The saturation field of the spin-½ XXZ dimerized J₁–J₂ chain

Each cell n ∈ ℤ has spins aₙ and bₙ of length ½ (ħ = 1), and

H = H₀ − h Sᶻ_total, with H₀ = Σₙ [−(aˣₙbˣₙ + aʸₙbʸₙ) − 3 aᶻₙbᶻₙ + bˣₙaˣₙ₊₁ + bʸₙaʸₙ₊₁ + 3 bᶻₙaᶻₙ₊₁ + 0.5 (aˣₙaˣₙ₊₁ + aʸₙaʸₙ₊₁ + bˣₙbˣₙ₊₁ + bʸₙbʸₙ₊₁) + 1.5 (aᶻₙaᶻₙ₊₁ + bᶻₙbᶻₙ₊₁)].

Bracket h_sat, the least h at which the polarized state is a ground state.

Bounds and percentage ranges are rounded outwards (lower ends down, upper ends up). Excesses come from the printed numbers.

The polarized state has ⟨H₀⟩ = −3 × 1/4 + 3 × 1/4 + 2 × 1.5 × 1/4 = 0.75 per cell. A magnon (one spin lowered by a step) of momentum k costs an eigenvalue of h + T, where the Hermitian matrix T has

T_aa = −1.5 + 0.5 cos k, T_bb = −1.5 + 0.5 cos k, T_ab = −0.5 + 0.5 e^(−ik).

With u = cos k, det(h + T) = h² + uh − 3h + 0.25u² − u + 1.75. This is (h − 1)² at k = 0 and (h − 3)(h − 1) at k = π. Over all k, the largest root in h occurs at k = π. Below it a magnon lowers the energy, so h_sat ≥ h₁ = 3, where det(h + T) = 0.25(u + 1)(u + 7).

For each spin let ν = ½ − Sᶻ and β = S⁺. Then, summing the quadratic form over sites, H = const + β†(h + T)β + V, with

V = Σₙ [−3 ν(aₙ)ν(bₙ) + 3 ν(bₙ)ν(aₙ₊₁) + 1.5 [ν(aₙ)ν(aₙ₊₁) + ν(bₙ)ν(bₙ₊₁)]].

At h = 3, with |A|² = A†A, β†(h + T)β = Σₙ [(1/2) |a⁺ₙ − b⁺ₙ|² + (1/2) |b⁺ₙ + a⁺ₙ₊₁|² + (1/4) |a⁺ₙ + a⁺ₙ₊₁|² + (1/4) |b⁺ₙ + b⁺ₙ₊₁|²]. Magnons attract through ν(aₙ)ν(bₙ), so h₁ might not suffice.

N magnons that change H₀ by E prove h_sat ≥ −E/N. On Bloch sums of the magnon pairs a₁b₁, a₁a₂, a₁b₂ and b₁b₂ with momentum 0, H₀ changes by [[−6, 0.5, 0.5, 0.5], [0.5, −1.5, −0.5, 0], [0.5, −0.5, −3, −0.5], [0.5, 0, −0.5, −1.5]], with lowest level at most −6.2235, so h_sat ≥ 3.1117, above h₁. Each row below limits the span from the first magnon to the last, in sites ordered a₁, b₁, a₂, …, which cramps the larger N.

N | greatest span | states | momentum | mean span | h_sat ≥ | above h₁?
2 | 48 | 96 | 0 | 1.4 | 3.1714 | yes
3 | 24 | 552 | π | 12.5 | 3.1068 | yes
4 | 16 | 1120 | 0 | 10.3 | 3.1616 | yes
5 | 12 | 990 | π | 10.2 | 3.0210 | yes
6 | 12 | 1584 | 0 | 10.5 | 3.0968 | yes

The two magnons favour a₁b₁ (84%), a₁b₂ (5.1%) and a₁a₂ (2.2%), with the rest spread over other configurations.

From above, H is the sum of the translates of

K = −(1/2) (aˣ₁bˣ₁ + aʸ₁bʸ₁ + aˣ₂bˣ₂ + aʸ₂bʸ₂) − (3/2) (aᶻ₁bᶻ₁ + aᶻ₂bᶻ₂) + bˣ₁aˣ₂ + bʸ₁aʸ₂ + 3 bᶻ₁aᶻ₂ + (1/2) (aˣ₁aˣ₂ + aʸ₁aʸ₂ + bˣ₁bˣ₂ + bʸ₁bʸ₂) + (3/2) (aᶻ₁aᶻ₂ + bᶻ₁bᶻ₂) − h[(1/2) (aᶻ₁ + aᶻ₂ + bᶻ₁ + bᶻ₂)],

whose polarized state lies below all its states with 1, 2, 3 and 4 magnons beyond h ≈ 4.2361, 3.186, 1.412 and 0.000, so h_sat ≤ 4.237. Longer runs of sites, and added terms that cancel between translates, give these upper bounds:

best cluster tried of each length | equal shares | best terms added | excess over 3.1714 | time
a₁…b₂ | 4.237 | 3.208 | 1.2% | 0.06 s
a₁…a₃ | 3.846 | 3.204 | 1.0% | 0.08 s
a₁…b₃ | 4.642 | 3.199 | 0.87% | 0.1 s
a₁…a₄ | 3.977 | 3.190 | 0.59% | 0.1 s
b₁…a₅ | 3.604 | 3.190 | 0.59% | 0.3 s
a₁…a₅ | 3.773 | 3.183 | 0.37% | 3 s

So 3.1714 ≤ h_sat ≤ 3.183, which exceeds h₁ by 5.7 to 6.1%. The lower bound comes from the row with N = 2 and greatest span 48, and the upper from the row a₁…a₅, by separate certificates that are not printed.

With coupling g on aᶻₙaᶻₙ₊₁ + bᶻₙbᶻₙ₊₁, and 2, 3 and 4 magnons kept within spans of only 32, 16 and 10 sites, which can understate or hide their binding:

g | h₁ | reached at | from 2 to 4 magnons | best upper bound on b₁…a₅
0.375 | 1.875 | k = π | 2.0789 (N = 2) | 2.1036
0.75 | 2.25 | k = π | 2.4412 (N = 2) | 2.4634
2.25 | 3.75 | k = π | 3.9069 (N = 2) | 3.9229
3 | 4.5 | k = π | 4.6459 (N = 2) | 4.6599
4.5 | 6 | k = π | 6.1303 (N = 2) | 6.1417